Exactly solvable pieces for the spin-1/2 Heisenberg model on the star lattice with centred dodecagons, J = (1, 3/4, 1)

Spins 1/2 sit on the infinite star lattice with centred dodecagons. Its 2D cell has seven sites (A, B1 to B6), and B5(1,−1) is B5 shifted by (1,−1) cells. Each cell's 21 bonds form three symmetry classes:
class 1, J₁ = 1: B1–B2, B1–B3, B2–B3, B4–B5, B4–B6, B5–B6 (making triangles)
class 2, J₂ = 3/4: B1–B5(1,−1), B2–B4, B3–B6(1,0) (making dimers)
class 3, J₃ = 1: A–B1(0,1), A–B1(−1,1), A–B2, A–B2(0,1), A–B3, A–B3(−1,1), A–B4, A–B4(0,1), A–B5, A–B5(1,0), A–B6(1,0), A–B6(0,1) (spokes, making a connected net)
H = Σ J Sᵢ·Sⱼ counts each bond once, with ħ = 1. Bound the ground-state energy per site, e.

Decimal bounds are rounded outwards (lower ones down, upper ones up). Gaps and percentages come from the printed numbers.

Let cₖ be the mean of ⟨S·S⟩ over class k. The classes have 6/7, 3/7 and 12/7 bonds per site, so e = (6/7)c₁ + (9/28)c₂ + (12/7)c₃. An operator inequality on a small piece, averaged over its symmetry copies, constrains c₁, c₂ and c₃ in any state. Minimizing e under such constraints gives a lower bound. A piece's sites are numbered as listed, and a sum of spins shares its letter with its quantum number.

Single bonds allow −3/4 ≤ c₁, c₂, c₃ ≤ 1/4, so e ≥ −243/112, with the optimum c = (−3/4, −3/4, −3/4).

Stars.
(a) On the four-arm star {B1, B2, B3, A(0,−1), A(1,−1)}, K = S₂+S₃+S₄+S₅ and T = S₁+K give S₁·K = (1/2)T(T+1) − (1/2)K(K+1) − 3/8, with minimum −3/2 at (K, T) = (2, 3/2) (next −1 at (1, 1/2), then 0 at (0, 1/2)). Its bonds 1–2, 1–3 (class 1) and 1–4, 1–5 (class 3) give 2c₁ + 2c₃ ≥ −3/2, which the last optimum's −3 violates.
(b) On the five-arm star {B1, B2, B3, A(0,−1), A(1,−1), B5(1,−1)}, K = S₂+…+S₆ and T = S₁+K give S₁·K = (1/2)T(T+1) − (1/2)K(K+1) − 3/8, with minimum −7/4 at (K, T) = (5/2, 2) (next −5/4 at (3/2, 1), then −3/4 at (1/2, 0)). Its bonds 1–2, 1–3 (class 1), 1–6 (class 2) and 1–4, 1–5 (class 3) give 2c₁ + c₂ + 2c₃ ≥ −7/4, which the last optimum's −15/4 violates.
(c) On the twelve-arm star {A, B2, B3, B4, B5, B1(0,1), B2(0,1), B4(0,1), B5(1,0), B6(1,0), B6(0,1), B1(−1,1), B3(−1,1)}, K = S₂+…+S₁₃ and T = S₁+K give S₁·K = (1/2)T(T+1) − (1/2)K(K+1) − 3/8, with minimum −7/2 at (K, T) = (6, 11/2) (next −3 at (5, 9/2), then −5/2 at (4, 7/2)). Its twelve bonds of class 3 give 12c₃ ≥ −7/2, which the last optimum's −9 violates.
By (a), (b) and (c), e = (3/28)(2c₁ + 2c₃) + (9/28)(2c₁ + c₂ + 2c₃) + (1/14)(12c₃) ≥ −9/56 − 9/16 − 1/4 = −109/112, now at c = (−11/24, −1/4, −7/24).

Simplices.
(d) On the triangle {A, B1(0,1), B5(1,0)}, T = S₁+S₂+S₃ gives S₁·S₂ + S₁·S₃ + S₂·S₃ = (1/2)T(T+1) − 9/8, with minimum −3/4 at T = 1/2 (next 3/4 at 3/2). Its bonds 2–3 (class 2) and 1–2, 1–3 (class 3) give c₂ + 2c₃ ≥ −3/4, which the last optimum's −5/6 violates.
(e) The triangle {B1, B2, A(0,−1)} has the levels of (d). Its bonds 1–2 (class 1) and 1–3, 2–3 (class 3) give c₁ + 2c₃ ≥ −3/4, which the last optimum's −25/24 violates.
(f) The triangle {B1, B2, B3} has the levels of (d). Its three bonds of class 1 give 3c₁ ≥ −3/4, which the last optimum's −11/8 violates.
By (d), (e) and (f), e = (9/28)(c₂ + 2c₃) + (15/28)(c₁ + 2c₃) + (3/28)(3c₁) ≥ −27/112 − 45/112 − 9/112 = −81/112, now at c = (−1/4, −1/4, −1/4).

Complete multipartite pieces gain nothing, as c = (−1/4, −1/4, −1/4) still satisfies all 3 inequalities kept for these pieces, which aren't listed here.

Pieces with weighted inner bonds gain nothing, as c = (−1/4, −1/4, −1/4) still satisfies all 60 inequalities kept for these pieces, which aren't listed here.

Trial states give upper bounds.
Point the spins in a plane, with A at 0°, B1 at 60°, B2 at 225°, B3 at 180°, B4 at 120°, B5 at 240°, B6 at 75°, and turn them by 0° and 60° per cell along the two axes. Then c₁ = (1/12)cos 45° + (1/12)cos 120° + (1/12)cos 165°, c₂ = (1/6)cos 105° + (1/12)cos 120° and c₃ = (1/24)cos 75° + (1/8)cos 120° + (1/24)cos 135° + (1/24)cos 180°, so e ≤ −0.2920.
Put B2, B3, B5 and B6 down and A, B1 and B4 up in every cell. Then 4 of 6, 2 of 3 and 8 of 12 bonds are antiparallel, so c = (−1/12, −1/12, −1/12) and e ≤ −27/112 < −0.2410.
On each antiparallel bond, with i up and j down, now apply exp(−2iθ SˣᵢSʸⱼ), and write s = sin θ, u = cos θ. These gates commute, and a partner of spin S shortens a site's mean spin by u^(2S). Summing 2S over a site's partners gives m = 8 (A), 3 (B1, B3, B4, B6) and 4 (B2, B5). With g = uᵐ⁻¹, a gated bond's ⟨S·S⟩ is multiplied by gᵢgⱼ + s(gᵢ + gⱼ), and any other's by u^(2S) for each partner that its ends don't share:
  c₁ = (1/12)u³ − (1/12)u⁴ − (1/12)u⁵ − (1/4)su² − (1/12)su³
  c₂ = (1/12)u² − (1/6)u⁵ − (1/6)su² − (1/6)su³
  c₃ = (1/12)u⁷ − (1/12)u⁹ − (1/12)u¹⁰ − (1/12)su² − (1/12)su³ − (1/6)su⁷
At s = 0.31, c ≈ (−0.15346, −0.14524, −0.12649) and e ≤ −0.3950.
Or isolate the braced squares {B1(0,1), B2(0,1), A, B3(0,1)} and {B4(0,1), B5(0,1), A(0,1), B6(0,1)}, the bonds {B1, B3} and {B5, B6} and the bond {B2, B4}, repeated by (1,0) and (1,−2). Rotation-averaged ground states make all other bonds vanish. On {B1(0,1), B2(0,1), A, B3(0,1)}, K = S₃+S₄ and T = S₁+S₂+K give S₁·S₂ + S₁·K + S₂·K = (1/2)T(T+1) − (1/2)K(K+1) − 3/4, with minimum −7/4 at (K, T) = (1, 0). So e ≤ (−2 × 7/4 − 2 × 3/4 − 9/16)/14 = −89/224 < −0.3973.

Each row keeps the pieces above it, except in the last column. Gaps run from the exact fractions above to the −89/224 of the product of pieces, relative to its magnitude.
pieces added | inequalities kept for these pieces (the strongest for each left side) | e ≥ | gap | e ≥ from these and single bonds
single bonds | 6 | −2.1697 | 446% | −2.1697
stars | 13 | −0.9733 | 145% | −0.9733
simplices | 3 | −0.7233 | 82% | −0.7233
complete multipartite pieces | 3 | −0.7233 | 82% | −1.4465
pieces with weighted inner bonds | 60 | −0.7233 | 82% | −0.7233
The last column also rests on:
  2c₁ + 2c₃ ≥ −2, from equal weights on the square {A, B1, B2, B3} (opposite corners first)
  c₁ + c₂ + 2c₃ ≥ −2, from equal weights on the square {A, B2, B3, B4} (opposite corners first)
  4c₃ ≥ −2, from equal weights on the square {A, A(1,0), B1(0,1), B5(1,0)} (opposite corners first)
  4c₁ + 2c₃ ≥ −3/2, from weights 2 (3–4) and 1 (1–3, 1–4, 2–3, 2–4) on the braced square {A, B1, B2, B3}
  c₁ + c₂ + 4c₃ ≥ −3/2, from weights 2 (3–4) and 1 (1–3, 1–4, 2–3, 2–4) on the braced square {B3, B4, A, B2}
  2c₁ + 4c₃ ≥ −3/2, from weights 1 (1–2, 1–3, 1–4, 1–5, 2–3, 4–5) on the bow tie {A, B2, B3, B4, B5}
  for complete multipartite pieces, e = (15/56)(2c₁ + 2c₃) + (9/28)(c₁ + c₂ + 2c₃) + (15/112)(4c₃) ≥ −15/28 − 9/14 − 15/56 = −81/56
  for pieces with weighted inner bonds, e = (3/28)(4c₁ + 2c₃) + (9/28)(c₁ + c₂ + 4c₃) + (3/56)(2c₁ + 4c₃) ≥ −9/56 − 27/56 − 9/112 = −81/112
Of the inequalities kept in all rows together, 67 aren't printed above, as no bound in the table needs them.

So −0.7233 ≤ e ≤ −0.3973. With e ≤ −89/224, single bonds and the lettered inequalities force −0.250 ≤ c₁ ≤ 0.183; −0.292 ≤ c₃ ≤ 0.034.

Varying J₃ alone also uses:
  5c₁ + 2c₂ ≥ −9/4, from weights 2 (1–2, 1–3, 1–4) and 1 (3–4) on the tailed triangle {B1, B5(1,−1), B2, B3}
  2c₁ + 8c₃ ≥ −5/2, from weights 2 (1–2, 1–3, 1–4, 1–5) and 1 (2–3, 4–5) on the bow tie {A, B2, B3, B4, B5}
  5c₁ + 2c₂ + 3c₃ ≥ −5/2, from weights 2 (1–2, 1–3, 1–4, 1–5) and 1 (2–3, 4–5) on the bow tie {B1, B2, B3, A(0,−1), B5(1,−1)}
The bound is then a broken line:
J₃ | optimal c | e ≥
0 to 9/32 | (−1/4, −1/2, −1/12) | −3/8 − (1/7)J₃
9/32 to 2 | (−1/4, −1/4, −1/4) | −33/112 − (3/7)J₃